16 free fermions in a polyomino of 14 squares

· · A · · ·
· B C D · ·
· E F G H I
J K L M · ·
· · · N · ·

A to N are unit squares. Spinless fermions fill the lowest 16 levels λₙ of the continuum −∇² in their union, which has hard walls. Bound each level and the total energy. Is Weyl's two-term formula a bound?

Bounds are rounded outwards (lower ones down, upper ones up). Gaps and percentages come from the printed numbers.

With area 14, the Li–Yau bound on the sum is 2π×16²/14 ≥ 114.8. Cutting the region into rectangles, and freeing each side that isn't entirely wall, lowers every level. A rectangle's levels are π² times the sum of (half-waves/length)² along x and y:

piece | size | hard on | levels/π²
A | 1×1 | left, right, top | 1 + (1/2)² = 5/4; too high: 1 + (3/2)² = 13/4
BCDEFG | 3×2 | left | (1/6)² + 0 = 1/36; (1/2)² + 0 = 1/4; (1/6)² + (1/2)² = 5/18; (1/2)² + (1/2)² = 1/2; (5/6)² + 0 = 25/36; (5/6)² + (1/2)² = 17/18; (1/6)² + 1 = 37/36; (1/2)² + 1 = 5/4; too high: (7/6)² + 0 = 49/36
HI | 2×1 | right, bottom, top | (1/4)² + 1 = 17/16; too high: (3/4)² + 1 = 25/16
J | 1×1 | left, bottom, top | (1/2)² + 1 = 5/4; too high: (3/2)² + 1 = 13/4
KL | 2×1 | bottom | 0 + (1/2)² = 1/4; (1/2)² + (1/2)² = 1/2; 1 + (1/2)² = 5/4; too high: 0 + (3/2)² = 9/4
M | 1×1 | right | (1/2)² + 0 = 1/4; (1/2)² + 1 = 5/4; too high: (3/2)² + 0 = 9/4
N | 1×1 | left, right, bottom | 1 + (1/2)² = 5/4; too high: 1 + (3/2)² = 13/4

Hard partitions raise every level:

piece | size | levels/π²
A, J, N | 1×1 | 1 + 1 = 2; too high: 1 + 2² = 5
BCDEFGKLM | 3×3 | (1/3)² + (1/3)² = 2/9; (1/3)² + (2/3)² = 5/9; (2/3)² + (1/3)² = 5/9; (2/3)² + (2/3)² = 8/9; (1/3)² + 1 = 10/9; 1 + (1/3)² = 10/9; (2/3)² + 1 = 13/9; 1 + (2/3)² = 13/9; (1/3)² + (4/3)² = 17/9; (4/3)² + (1/3)² = 17/9; 1 + 1 = 2; too high: (2/3)² + (4/3)² = 20/9
HI | 2×1 | (1/2)² + 1 = 5/4; 1 + 1 = 2; too high: (3/2)² + 1 = 13/4

Crouzeix–Raviart levels μₙ on triangles of diameter at most h give 1/λₙ ≤ 1/μₙ + (0.1893h)² (Liu). This proves λ₁₉ ≥ 23.2, which lets the Lehmann–Goerisch method turn 18 piecewise polynomial Ritz functions into lower bounds. Level by level, there are four lower bounds and two upper ones:

n | ≥ cut | ≥ enclosing 6×5 box | ≥ Liu | ≥ Lehmann | ≤ Ritz | ≤ partitioned
1 | 0.27 | 0.66 | 1.97 | 1.99405 | 1.99406 | 2.20
2 | 2.46 | 1.49 | 4.86 | 4.91853 | 4.91855 | 5.49
3 | 2.46 | 1.85 | 4.91 | 4.96095 | 4.96098 | 5.49
4 | 2.46 | 2.67 | 7.90 | 8.01268 | 8.01272 | 8.78
5 | 2.74 | 2.86 | 8.93 | 9.05946 | 9.05953 | 10.97
6 | 4.93 | 3.82 | 9.27 | 9.40445 | 9.40451 | 10.97
7 | 4.93 | 4.04 | 11.28 | 11.43120 | 11.43126 | 12.34
8 | 6.85 | 4.64 | 12.05 | 12.22747 | 12.22753 | 14.26
9 | 9.32 | 4.78 | 12.39 | 12.55740 | 12.55746 | 14.26
10 | 10.14 | 5.96 | 13.33 | 13.51665 | 13.51674 | 18.65
11 | 10.48 | 6.02 | 14.61 | 14.84322 | 14.84334 | 18.65
12 | 12.33 | 6.59 | 15.70 | 15.96323 | 15.96335 | 19.74
13 | 12.33 | 7.24 | 15.99 | 16.26659 | 16.26673 | 19.74
14 | 12.33 | 7.41 | 18.50 | 18.80477 | 18.80522 | 19.74
15 | 12.33 | 7.93 | 18.68 | 18.99639 | 18.99680 | 19.74
16 | 12.33 | 8.43 | 19.35 | 19.73918 | 19.73922 | 19.74

Below, bracketing sums the cut and partitioned columns, and the finer Liu row and the last row sum theirs. The other rows are separate runs. Rows with a polynomial degree use Lehmann–Goerisch and Ritz, on meshes that are plain or graded towards the re-entrant corners. Liu's totals are compared with the last upper bound.

method | size | total ≥ | total ≤ | gap/upper | time
bracketing | 7 and 5 pieces | 118 | 221 | 47% | –
Liu, h = 0.50 | 314 edges | 157.5 | – | 18% | 50 ms
Liu, h = 0.13 | 5288 edges | 189.7 | – | 1.6% | 0.6 s
degree 2 | 91 functions | no bound, as Ritz value 18 is 24.81 | 208.6 | – | 7 ms
degree 3 | 220 functions | 188.1 | 193.9 | 3.0% | 30 ms
degree 3, graded | 832 functions | 191.9 | 193.1 | 0.62% | 60 ms
degree 5, graded | 4126 functions | 192.6962 | 192.6980 | 0.00093% | 0.3 s

With perimeter 22, Weyl's (14λ − 22√λ)/(4π) = n − 1/2 gives 3.31, 4.78, 6.14, 7.42, 8.66, 9.87, 11.1, 12.2, 13.4, 14.5, 15.6, 16.8, 17.9, 19.0, 20.1, 21.1. It is over 0.6% too high for n = 1, 3, 6, 9, 10, 11, 12, 13, 14, 15 and 16 and over 0.6% too low for n = 2, 4, 5 and 7, so it bounds the levels from neither side. Its total is 202.